A metal ion with 24 nuclei, in a field

An electron spin 1/2 has H = 2000 Sᶻ + Σ A S·I (model values, MHz) with 1 × ⁵¹V (I = 7/2, A = 50), 6 × ¹H (I = 1/2, A = 24), 1 × ¹⁹F (I = 1/2, A = 12), 6 × ³¹P (I = 1/2, A = 5), 6 × ¹⁴N (I = 1, A = −10) and 4 × ¹H (I = 1/2, A = −40). Bound the lowest energy E at M = Sᶻ + Σ Iᶻ = −15/2, −1/2 and 19/2.

Bounds are rounded outwards (lower ones down, upper ones up), and the pieces' minima and the coefficients in Hψ/ψ are rounded down. Gains and percentages come from the printed bounds.

A star of bonds has no sign problem, so by Perron–Frobenius each group's total spin K is maximal in the lowest state, K = (7/2, 3, 1/2, 3, 6, 2). Give each a piece A S·K + βSᶻ − μm, with m = Sᶻ + Kᶻ. These sum to H − μM if Σβ = 2000 + 5μ, and then E ≥ μM + the sum of their minima. Their lower Breit–Rabi levels are −A/4 − μm − ½√(A²(K+½)² + 2Aβm + β²), or AK/2 ± β/2 − μm in the stretched states m = ±(K+½). With μ = 0, β = (1217, 551, 119, 113, 0, 0) gives E ≥ −699.193 − 312.911 − 62.802 − 64.299 − 30.000 − 40.000 = −1209.205 at every M.

Barta's bound is E ≥ min Hψ/ψ for any ψ > 0, with the off-diagonal elements made negative. View a group as 2K qubits with n up, and take ψ = Π zⁿ. To the diagonal energy, flip-flops add −Σ|A|z(2K − n)/2 with the electron up, and −Σ|A|n/(2z) with it down.

M = −15/2. The basis state Sᶻ = −1/2, Kᶻ = (7/2, 1, −1/2, −3, −6, −2) gives E ≤ −(2000 + 50×7/2 + 24×1 − 12×1/2 − 5×3 + 10×6 + 40×2)/2 = −1159. With μ = −11.9 the minima are:
  A = 50, β = 1186.1, at m = 3: −12.5 + 35.7 − ½√(200² + 355830 + 1186.1²) ≥ −648.117
  A = 24, β = 842.9, at m = 1/2: −6 + 5.95 − ½√(84² + 20229.6 + 842.9²) ≥ −429.517
  A = 12, β = 0.2, at m = 0: −3 − ½√(12² + 0.2²) ≥ −9.001
  A = 5, β = 7.1, at m = −7/2 (stretched): 7.5 − 3.55 − 41.65 ≥ −37.700
  A = −10, β = −54.1, at m = −13/2 (stretched): −30 + 27.05 − 77.35 ≥ −80.300
  A = −40, β = −41.7, at m = −5/2 (stretched): −40 + 20.85 − 29.75 ≥ −48.900
So E ≥ −648.117 − 429.517 − 9.001 − 37.700 − 80.300 − 48.900 + 89.25 = −1164.285. With z = (8.5, 7, 0.78, 0.22, 0.27, 0.82), Hψ/ψ is at least:
  electron up, Σn = 10: −1145.28 + 237.5n₁ + 96n₂ + 10.68n₃ + 3.05n₄ − 3.65n₅ − 3.6n₆, least at (0, 0, 0, 0, 10, 0): −1181.78
  electron down, Σn = 11: −936 − 27.942n₁ − 13.715n₂ − 13.693n₃ − 13.864n₄ − 13.519n₅ − 4.391n₆, least at (7, 0, 0, 4, 0, 0): −1187.05
So E ≥ −1187.05 by Barta. Diagonalizing 3170 states certifies [−1161.8331, −1161.8330], with ⟨Kᶻ⟩ ≈ (3.49, 1.01, −0.50, −3.00, −6.00, −2.00).

M = −1/2. The basis state Sᶻ = −1/2, Kᶻ = (7/2, 3, 1/2, 1, −6, −2) gives E ≤ −(2000 + 50×7/2 + 24×3 + 12×1/2 + 5×1 + 10×6 + 40×2)/2 = −1199. With μ = −2.5 the minima are:
  A = 50, β = 1188, at m = 3: −12.5 + 7.5 − ½√(200² + 356400 + 1188²) ≥ −677.262
  A = 24, β = 536, at m = 5/2: −6 + 6.25 − ½√(84² + 64320 + 536²) ≥ −299.197
  A = 12, β = 120, at m = 0: −3 − ½√(12² + 120²) ≥ −63.300
  A = 5, β = 177, at m = −1/2: −1.25 − 1.25 − ½√(17.5² − 885 + 177²) ≥ −90.179
  A = −10, β = −22.5, at m = −13/2 (stretched): −30 + 11.25 − 16.25 ≥ −35.000
  A = −40, β = −11, at m = −5/2 (stretched): −40 + 5.5 − 6.25 ≥ −40.750
So E ≥ −677.262 − 299.197 − 63.300 − 90.179 − 35.000 − 40.750 + 1.25 = −1204.438. With z = (7.69, 7.69, 7.69, 6.88, 1, 1), Hψ/ψ is at least:
  electron up, Σn = 17: −1252.77 + 217.25n₁ + 104.28n₂ + 52.14n₃ + 19.7n₄, least at (0, 0, 0, 1, 12, 4): −1233.07
  electron down, Σn = 18: −936 − 28.251n₁ − 13.561n₂ − 6.781n₃ − 2.864n₄, least at (7, 6, 1, 4, 0, 0): −1233.36
So E ≥ −1233.36 by Barta. Diagonalizing 7015 states certifies [−1201.30532, −1201.30531], with ⟨Kᶻ⟩ ≈ (3.50, 3.00, 0.50, 1.00, −6.00, −2.00).

M = 19/2. The basis state Sᶻ = −1/2, Kᶻ = (7/2, 3, 1/2, 3, 2, −2) gives E ≤ −(2000 + 50×7/2 + 24×3 + 12×1/2 + 5×3 − 10×2 + 40×2)/2 = −1164. With μ = 5.1 the minima are:
  A = 50, β = 893, at m = 3: −12.5 − 15.3 − ½√(200² + 267900 + 893²) ≥ −553.478
  A = 24, β = 404, at m = 5/2: −6 − 12.75 − ½√(84² + 48480 + 404²) ≥ −252.605
  A = 12, β = 97, at m = 0: −3 − ½√(12² + 97²) ≥ −51.870
  A = 5, β = 84, at m = 5/2: −1.25 − 12.75 − ½√(17.5² + 2100 + 84²) ≥ −62.638
  A = −10, β = 515, at m = 3/2: 2.5 − 7.65 − ½√(65² − 15450 + 515²) ≥ −257.143
  A = −40, β = 32.5, at m = −5/2 (stretched): −40 − 16.25 + 12.75 ≥ −43.500
So E ≥ −553.478 − 252.605 − 51.870 − 62.638 − 257.143 − 43.500 + 48.45 = −1172.784. With z = (9.25, 18.1, 37.2, 90.7, 46.9, 1.32), Hψ/ψ is at least:
  electron up, Σn = 27: −6489.25 + 256.25n₁ + 229.2n₂ + 229.2n₃ + 229.25n₄ + 229.5n₅ + 6.4n₆, least at (0, 6, 1, 6, 10, 4): −1188.75
  electron down, Σn = 28: −936 − 27.703n₁ − 12.663n₂ − 6.162n₃ − 2.528n₄ + 4.893n₅ + 4.848n₆, least at (7, 6, 1, 6, 4, 4): −1188.265
So E ≥ −1188.75 by Barta. Diagonalizing 1821 states certifies [−1166.8325, −1166.8324], with ⟨Kᶻ⟩ ≈ (3.50, 3.00, 0.50, 3.00, 2.00, −2.00).

Each bound's distance from the upper end of E's enclosure, relative to that end's gain below the basis state. The last two bounds optimize a log ψ that is quadratic in the n's:
M | gain | pieces | Barta | quadratic, lower | quadratic, upper
−15/2 | 2.833 | 87% | 890% | −1162.85 (36%) | −1161.8311 (0.067%)
−1/2 | 2.30531 | 136% | 1390% | −1201.94 (28%) | −1201.30512 (<0.01%)
19/2 | 2.8324 | 210% | 774% | −1168.05 (43%) | −1166.8312 (0.042%)